Forces and potentials from energy bounds for ¹Σ⁺ and ³Σ⁺ in two electrons on charges 3/2 and 5/4 at R = 3 bohr

Two electrons move in the continuum around fixed point charges: X(1) and X(2) are a distance R apart, where R = 3. In atomic units Ĥ = h₁ + h₂ + 1/r₁₂, with h = −∇²/2 − (3/2)/r_X(1) − (5/4)/r_X(2). Energies omit the Coulomb energy among the centres, (15/8)/3 = 0.625. The point group is C∞v, of whose rotations about the z axis only multiples of 45° are used to sort the states. In each of the sectors ¹Σ⁺ (totally symmetric) and ³Σ⁺, the levels are E₀ ≤ E₁ ≤ …, with each multiplet counted once. What does an enclosure of E₀ prove about the exact state?

Bounds are rounded outwards (lower ones and ρ down, upper ones up), and the factor 2λ + 2c − s is rounded up. Relative widths come from the printed numbers.

Certified lower bounds on the levels of h include −1.5625 (1σ), −1.2507 (2σ), −0.5480 (3σ) and −0.5459 (4σ). Their sums bound the levels of Ĥ, as the repulsion is positive. Bazley's projection, 1/r₁₂ ≥ (Q r₁₂ Q)⁻¹ with Q spanned by the pairs of 36 orbitals, restores part of it:

sector | some low configurations without repulsion | Bazley's E₀ ≥ | Bazley's E₁ ≥
¹Σ⁺ | (1σ)² −3.1250, 1σ 2σ −2.8132, (2σ)² −2.5014 | −2.5470 | −2.2561
³Σ⁺ | 1σ 2σ −2.8132, 1σ 3σ −2.1105, 1σ 4σ −2.1084 | −2.4785 | −1.8539

A normalized ψ of K correlated Gaussians has λ = ⟨Ĥ⟩ and r = (Ĥ − λ)ψ. Even with half its kinetic energy, h is certified to stay above −2.9. So with T the electrons' kinetic energy and any s > 0, Ĥ + c ≥ (T + s)/2 for c = 5.8 + s/2. Given ρ ≤ E₁ and μ ≥ ⟨r|(Ĥ + c)⁻¹|r⟩, the weighted Temple inequality bounds λ − E₀ by ε = μ(ρ + c)/(ρ − λ). Where Bazley's bound on E₀ is closer, ε is the distance to that. The part χ of ψ orthogonal to the exact state lies above ρ and has ⟨χ|Ĥ − E₀|χ⟩ ≤ ε, so ‖χ‖² ≤ b = ε/(ρ − λ) and ⟨χ|T|χ⟩ ≤ τ = 2ε + (2λ + 2c − s)b. By hydrogen's inequality ⟨χ|1/r|χ⟩ ≤ ‖χ‖‖∇χ‖, its 1/r₁₂ is at most √(bτ), and its Σ1/r over both electrons twice that. For an operator A ≥ 0, √⟨A⟩ obeys the triangle inequality, so the exact mean lies between the two values (√⟨ψ|A|ψ⟩ ± √⟨χ|A|χ⟩)², once the larger is divided by 1 − b. Each step is rounded outwards, with μ covering the rounding of λ, and each ± has one more unit in its last digit for the rounding of the root before it.

¹Σ⁺ has ρ = −2.257, s = 2 and c = 6.8. Some smaller bases give:

K | λ | μ | ε | b | τ | √(T in ψ) ± √τ | exact T
32 | −2.5358 | 0.000979 | 0.0112 | 0.0402 | 0.285 | 1.314 ± 0.535 | [0.6, 3.6]
64 | −2.53625 | 0.000102 | 0.00166 | 0.00595 | 0.0422 | 1.314 ± 0.207 | [1.2, 2.4]
128 | −2.536289 | 7.75×10⁻⁶ | 0.000127 | 0.000455 | 0.00323 | 1.3137 ± 0.0570 | [1.57, 1.88]

At K = 256 (31 s), λ = −2.5362920 and μ = 8.65×10⁻⁷. Rounding up, ε = 0.0000141, b = 0.0000141/0.2792920 = 5.05×10⁻⁵, τ = 2·0.0000141 + 6.53·5.05×10⁻⁵ = 0.000358 and √(bτ) = 0.000135.

A | mean in ψ | its root ± √(bound in χ) | exact mean | relative width
T | 1.72577 | 1.3137 ± 0.0191 | [1.67, 1.78] | 6.4%
1/r₁₂ | 0.40042 | 0.6328 ± 0.0118 | [0.385, 0.416] | 7.7%
Σ1/r_X(1) | 1.89595 | 1.3769 ± 0.0166 | [1.850, 1.942] | 4.9%
Σ1/r_X(2) | 1.45484 | 1.2062 ± 0.0166 | [1.415, 1.496] | 5.6%

³Σ⁺ has ρ = −1.854, s = 2 and c = 6.8. Some smaller bases give:

K | λ | μ | ε | b | τ | √(T in ψ) ± √τ | exact T
32 | −2.47471 | 0.000400 | 0.00319 | 0.00514 | 0.0407 | 1.409 ± 0.203 | [1.4, 2.7]
64 | −2.474869 | 3.17×10⁻⁵ | 0.000253 | 0.000408 | 0.00323 | 1.4090 ± 0.0570 | [1.82, 2.16]
128 | −2.4748812 | 2.45×10⁻⁶ | 0.0000196 | 3.16×10⁻⁵ | 0.000250 | 1.4090 ± 0.0160 | [1.940, 2.031]

At K = 256 (33 s), λ = −2.47488206 and μ = 3.45×10⁻⁷. Rounding up, ε = 0.00000275, b = 0.00000275/0.62088206 = 4.43×10⁻⁶, τ = 2·0.00000275 + 6.66·4.43×10⁻⁶ = 3.51×10⁻⁵ and √(bτ) = 1.25×10⁻⁵.

A | mean in ψ | its root ± √(bound in χ) | exact mean | relative width
T | 1.985264 | 1.40899 ± 0.00594 | [1.968, 2.003] | 1.8%
1/r₁₂ | 0.326715 | 0.57159 ± 0.00355 | [0.3226, 0.3308] | 2.5%
Σ1/r_X(1) | 1.850869 | 1.36047 ± 0.00501 | [1.837, 1.865] | 1.5%
Σ1/r_X(2) | 1.608446 | 1.26825 ± 0.00501 | [1.595, 1.622] | 1.7%

The total energy E is E₀ ∈ [λ − ε, λ] plus the centres' own 0.625. The virial theorem gives the force on a uniform stretch, −R dE/dR = E + ⟨T⟩:

state | E | E + ⟨T⟩ | dE/dR | the frame tends to
¹Σ⁺ | [−1.9114, −1.9112] | [−0.2414, −0.1312] | [0.043, 0.081] | shrink
³Σ⁺ | [−1.8499, −1.8498] | [0.1181, 0.1532] | [−0.052, −0.039] | expand

The exact means are ordered (with overlapping ones in braces) as follows.
T: ¹Σ⁺ < ³Σ⁺
1/r₁₂: ³Σ⁺ < ¹Σ⁺
Σ1/r_X(1): {³Σ⁺, ¹Σ⁺}
Σ1/r_X(2): ¹Σ⁺ < ³Σ⁺